Ground-state bootstrap of two planar rotors with antiferromagnetic coupling

The angles φⱼ have period 2π, and nⱼ = −i ∂/∂φⱼ has no cut-off. H = n₁² + 2n₂² + V, with
  V = 2 cos φ₂ + 6 cos(φ₁ − φ₂) − cos 3φ₁.
Bound the ground energy E₀ on both sides.

Bounds, including derived ones, are rounded outwards (lower ones down, upper ones up). Gaps and growth factors come from the printed numbers.

The ground state is invariant under (φ₁, φ₂) → (−φ₁, −φ₂). For an angle θ, write i[H, θ] = 2κm with [θ, m] = i, and V′ = i[m, V]. The stationarity of m sin tθ is the recursion 2κt⟨m cos tθ m⟩ = ⟨V′ sin tθ⟩ − ½κt³⟨cos tθ⟩. For instance, at t = 1:
  θ = 3φ₁: κ = 9, m = (1/3)n₁, V′ = −2 sin(φ₁ − φ₂) + sin 3φ₁
    ⟨m cos θ m⟩ = (1 − 9⟨cos 3φ₁⟩ − 2⟨cos(2φ₁ + φ₂)⟩ + 2⟨cos(4φ₁ − φ₂)⟩ − ⟨cos 6φ₁⟩)/36
  θ = φ₁ − φ₂: κ = 3, m = (n₁ − 2n₂)/3, V′ = (4 sin φ₂ − 18 sin(φ₁ − φ₂) + 3 sin 3φ₁)/3
    ⟨m cos θ m⟩ = (−18 − 4⟨cos φ₁⟩ − 9⟨cos(φ₁ − φ₂)⟩ + 3⟨cos(2φ₁ + φ₂)⟩ + 4⟨cos(φ₁ − 2φ₂)⟩ + 18⟨cos(2φ₁ − 2φ₂)⟩ − 3⟨cos(4φ₁ − φ₂)⟩)/36
  θ = φ₂: κ = 2, m = n₂, V′ = −2 sin φ₂ + 6 sin(φ₁ − φ₂)
    ⟨m cos θ m⟩ = −0.25 − 0.75⟨cos φ₁⟩ − 0.25⟨cos φ₂⟩ + 0.25⟨cos 2φ₂⟩ + 0.75⟨cos(φ₁ − 2φ₂)⟩

For a real periodic F, H is the local energy ε = (H exp F)/exp F plus a positive form in the operators ∂ⱼ − ∂ⱼF. Take
  F = −0.5 cos φ₂ − 0.7 cos(φ₁ − φ₂) + 0.1 cos 3φ₁
  ∂₁F = 0.7 sin(φ₁ − φ₂) − 0.3 sin 3φ₁
  ∂₂F = 0.5 sin φ₂ − 0.7 sin(φ₁ − φ₂)
  ε = −1.03 − 0.7 cos φ₁ + cos φ₂ + 3.9 cos(φ₁ − φ₂) + 0.25 cos 2φ₂ − 0.1 cos 3φ₁ + 0.21 cos(2φ₁ + φ₂) + 0.7 cos(φ₁ − 2φ₂) + 0.735 cos(2φ₁ − 2φ₂) − 0.21 cos(4φ₁ − φ₂) + 0.045 cos 6φ₁
A sum of squares proves ε ≥ −5.32, so E₀ ≥ −5.32. With more harmonics,
  F = 0.51 cos φ₁ − 0.67 cos φ₂ − 0.82 cos(φ₁ − φ₂) + 0.08 cos 3φ₁ − 0.05 cos(φ₁ − 2φ₂) − 0.02 cos(2φ₁ − 2φ₂)
  ε = −1.63 − 0.5988 cos φ₁ + 0.8732 cos φ₂ + 0.00765 cos 2φ₁ + 3.3076 cos(φ₁ − φ₂) + 0.4744 cos 2φ₂ − 0.28 cos 3φ₁ + 0.1968 cos(2φ₁ + φ₂) − 0.4718 cos(2φ₁ − φ₂) + 0.0096 cos(φ₁ + 2φ₂) + 0.6692 cos(φ₁ − 2φ₂) + 0.1224 cos 4φ₁ + 0.012 cos(2φ₁ + 2φ₂) + 0.7431 cos(2φ₁ − 2φ₂) + 0.134 cos(φ₁ − 3φ₂) − 0.1968 cos(4φ₁ − φ₂) − 0.0204 cos(3φ₁ − 2φ₂) + 0.2586 cos(2φ₁ − 3φ₂) + 0.0288 cos 6φ₁ − 0.012 cos(4φ₁ − 2φ₂) + 0.0984 cos(3φ₁ − 3φ₂) + 0.01125 cos(2φ₁ − 4φ₂) − 0.0096 cos(5φ₁ − 2φ₂) + 0.01 cos(3φ₁ − 4φ₂) + 0.0024 cos(4φ₁ − 4φ₂)
Now ε ≥ −4.81, so E₀ ≥ −4.81.

At level L, an operator O combines products of up to L of V's exponentials, and of up to L − 1 with one nⱼ. Every state has ⟨O†O⟩ ≥ 0, and the ground state is stationary and has ⟨O†[H, O]⟩ ≥ 0 too. The least and greatest ⟨H⟩ that they allow bound E₀, by exactly checked semidefinite duals. The gap is from the lower bound to the best trial energy, relative to the energy gained from V, −E₀ ≈ 4.42.

L | operators | lower, from ⟨O†O⟩ alone | lower | upper | gap | seconds
1 | 9 | −5.10 | −4.85 | none | 0.098 | 0.07
2 | 39 | −4.452 | −4.431 | −1.40 | 0.0032 | 0.7

Trial states give E₀ ≤ −4.07 (a product state) and E₀ ≤ −4.417 (all |nⱼ| ≤ 15). With constraints left out at level 2:

restriction | lower | distance from the best trial energy grows by
only multiples of one term's angle | −4.460 | ×3.1
⟨O†[H, O]⟩ ≥ 0 only at level 1, stationarity kept | −4.446 | ×2.1
no product of two exponentials | −4.497 | ×5.7
no new operator uses 3φ₁ | −4.465 | ×3.4
no new operator uses φ₂ | −4.515 | ×7.0

The constraints bound other means too. The last two columns are uncertified.

mean of | certified at level 2, with ⟨H⟩ ≤ the trial energy | an optimum of ⟨O†O⟩ ≥ 0 at level 1 | product state
cos(φ₁ − φ₂) | [−0.7689, −0.7597] | −0.77 | −0.71
cos 3φ₁ | [0.189, 0.226] | 0.40 | 0.32
cos φ₂ | [−0.758, −0.728] | −0.76 | −0.81
n₁² | [0.702, 0.761] | 0.55 | 0.92
n₁n₂ | [−0.318, −0.294] | −0.24 | 0 within 10⁻⁴
n₂² | [0.557, 0.585] | 0.44 | 0.60

O = −sin φ₂ − 0.6 sin(φ₁ − φ₂) has zero mean, ⟨O[H, O]⟩ ≤ 0.638 and ⟨O²⟩ ≥ 0.223, so E₁ − E₀ ≤ 2.861 (diagonalization gives 1.589). Second-order perturbation theory gives −7.06, which is provably too low. The harmonic approximation min V + ½Σω, with min V ≈ −9 and ω ≈ 3.74, 6.93, gives −3.665, which is provably too high.